Free energy of the Ising ferromagnet in a field on a two-dimensional net with coordination 2, 4 and 5

The infinite net has sites A, B, C and D in each cell (x,y). The bonds are A–B, A–C(1,0), A–C(0,−1), A–D, A–D(0,−1), B–C, C–D, C–D(−1,0) and their translates, where a bare letter means cell 0. Each site has a spin + or −, and δᵢⱼ is 1 for equal spins and 0 otherwise, while uᵢ is 1 for + and 0 for −. The Boltzmann weight has a factor (5/3)^δᵢⱼ for each bond and (3/2)^uᵢ for each site. Up to a shift of the energy's zero, that is H = −ΣJσᵢσⱼ − hΣσᵢ with βJ = 0.255 and βh = 0.203. Z sums these weights on a box of N sites with free boundaries. Bound p = lim (ln Z)/N, which is −βf per site.

Bounds are rounded outwards (lower ones down, upper ones up). Gaps and percentages come from the printed numbers.

Give the states +, − independent probabilities (10/11, 1/11) on A and C; (7/9, 2/9) on B; (8/9, 1/9) on D. By Gibbs–Bogoliubov, p is at least any state's entropy plus its mean log weight, here 0.37195 + 1.59917 ln(5/3) + (115/132) ln(3/2), so p ≥ 1.5420.

Order the sites by y, then x, then letter, and write the weight as a product of one factor W per site, which depends on that site and on a few earlier ones, its shield. Summing over the last site turns its W into a number R(shield), and so on backwards, so each site multiplies Z by between min R and max R. Moving a positive factor from some sites in one W to their translates in another leaves p unchanged, and can make R more even. Each site is numbered 0, and its shield 1, 2, … is the first k of its list, but always includes those before the semicolon, with which it interacts.
A: D(0,−1), C(0,−1); D(−1,0), A(−1,0), C(1,−1), D(1,−1), C(2,−1), D(2,−1), C(−1,0)
B: A; D(−1,0), A(−1,0), C(−1,0), C(1,−1), D(1,−1), C(−2,0), D(−2,0), C(2,−1)
C: B, D(−1,0), A(−1,0); A, C(−1,0), C(1,−1), D(1,−1), C(−2,0), D(−2,0)
D: C, A; C(1,−1), D(1,−1), C(−1,0), D(−1,0), C(2,−1), D(2,−1), C(−2,0)

With nothing moved, only the sites that interact with site 0 matter.
A: W = (5/3)^(δ₀₁ + δ₀₂) · (3/2)^u₀, so R(++) = 25/6 + 1 = 31/6, R(+−) = R(−+) = 5/2 + 5/3 = 25/6, R(−−) = 3/2 + 25/9 = 77/18.
B: W = (5/3)^δ₀₁ · (3/2)^u₀, so R(+) = 5/2 + 1 = 7/2, R(−) = 3/2 + 5/3 = 19/6.
C: W = (5/3)^(δ₀₁ + δ₀₂ + δ₀₃) · (3/2)^u₀, so R(+++) = 125/18 + 1 = 143/18, R(++−) = R(+−+) = R(−++) = 25/6 + 5/3 = 35/6, R(+−−) = R(−+−) = R(−−+) = 5/2 + 25/9 = 95/18, R(−−−) = 3/2 + 125/27 = 331/54.
D: W = (5/3)^(δ₀₁ + δ₀₂) · (3/2)^u₀, so R(++) = 25/6 + 1 = 31/6, R(+−) = R(−+) = 5/2 + 5/3 = 25/6, R(−−) = 3/2 + 25/9 = 77/18.
Hence 25/6 × 19/6 × 95/18 × 25/6 ≤ e^(4p) ≤ 31/6 × 7/2 × 143/18 × 31/6, and 1.417 ≤ p ≤ 1.653.

At k = 1, move factors from 2 of A to 0 of C; 1 of A to 0 of D; 1 of B to 0 of A; 3 of C to 0 of A; 1 of C to 0 of B; 2 of C to 0 of D; 2 of D to 0 of A and 1 of D to 0 of C.
A: W = (5/3)^(δ₀₁ + δ₀₂) · (3/2)^u₀ · (9/11)^(u₁ + u₂) · (8/7)^u₀ · (13/11)^(2u₀), so R(++) = 4.4523 + 0.6694 ≈ 5.122, R(+−) = R(−+) = 3.265 + 1.364 = 4.629, R(−−) = 2.394 + 2.778 = 5.172.
B: W = (5/3)^δ₀₁ · (3/2)^u₀ · (7/8)^u₁ · (13/11)^u₀, so R(+) = 455/176 + 7/8 = 609/176, R(−) = 39/22 + 5/3 = 227/66.
C: W = (5/3)^(δ₀₁ + δ₀₂ + δ₀₃) · (3/2)^u₀ · (11/9)^u₀ · (11/13)^(−u₀ + u₁ + u₂ + u₃), so R(+++) = 6.077 + 0.606 = 6.683, R(++−) = R(+−+) = R(−++) = 4.309 + 1.193 = 5.502, R(+−−) = R(−+−) = R(−−+) = 3.056 + 2.350 = 5.406, R(−−−) = 2.1667 + 4.6296 ≈ 6.796.
D: W = (5/3)^(δ₀₁ + δ₀₂) · (3/2)^u₀ · (11/9)^u₀ · (13/11)^(u₀ − u₁ − u₂), so R(++) = 4.309 + 0.716 = 5.025, R(+−) = R(−+) = 3.056 + 1.410 = 4.466, R(−−) = 2.16667 + 2.77778 ≈ 4.944.
Hence, rounding outwards, 4.628 × 227/66 × 5.405 × 4.465 ≤ e^(4p) ≤ 5.173 × 609/176 × 6.797 × 5.026, and 1.487 ≤ p ≤ 1.604.

Next, arbitrary moved factors are optimized for each side separately, the lower one by a local search. The upper bound is then the Markov entropy decomposition, which replaces the entropy per site by that of a site given its shield. Gaps are relative to Δ = p − 1.4067, the gain over uniformly random states, which is 0.153 at the midpoint of the best bounds.
k | shield states | p ≥ | p ≤ | gap/Δ | time
1 | 18 | 1.554 | 1.583 | 19% | 0.2 s
2 | 20 | 1.555 | 1.578 | 15% | 0.2 s
3 | 32 | 1.557 | 1.572 | 9.8% | 0.2 s
4 | 64 | 1.5593 | 1.5605 | 0.78% | 0.2 s
5 | 128 | 1.55942 | 1.56029 | 0.57% | 0.3 s
6 | 256 | 1.55954 | 1.55976 | 0.14% | 0.5 s
7 | 512 | 1.559566 | 1.559650 | 0.055% | 0.8 s
8 | 1,024 | 1.559574 | 1.559624 | 0.033% | 3 s
9 | 2,048 | 1.559581 | 1.559599 | 0.012% | 12 s

The Bethe approximation, 1.5573, lies 1.5% of Δ below the best lower bound. At k = 7, the upper bound is 1.653 with nothing moved, 1.5952 with one-site factors, 1.56065 with pairs, 1.559682 with triples and 1.559650 with four-site factors, as with all factors.

The local distribution that attains the k = 9 upper bound has, uncertified, ⟨δᵢⱼ⟩ = 0.776 and ⟨uᵢ⟩ = 0.820, against 0.800 and 0.871 in the product state. With the weight (3/2)^(uᵢ) changed to w^(uᵢ), the bounds on p are these.
w | product state ≥ | k = 7 ≥ | k = 7 ≤
8/7 | 1.312 | 1.35522 | 1.35604
5/4 | 1.386 | 1.41748 | 1.41789
4/3 | 1.440 | 1.46584 | 1.46608
3/2 | 1.542 | 1.559566 | 1.559650
5/3 | 1.634 | 1.647736 | 1.647770
2 | 1.798 | 1.8068147 | 1.8068218
3 | 2.175 | 2.17825463 | 2.17825492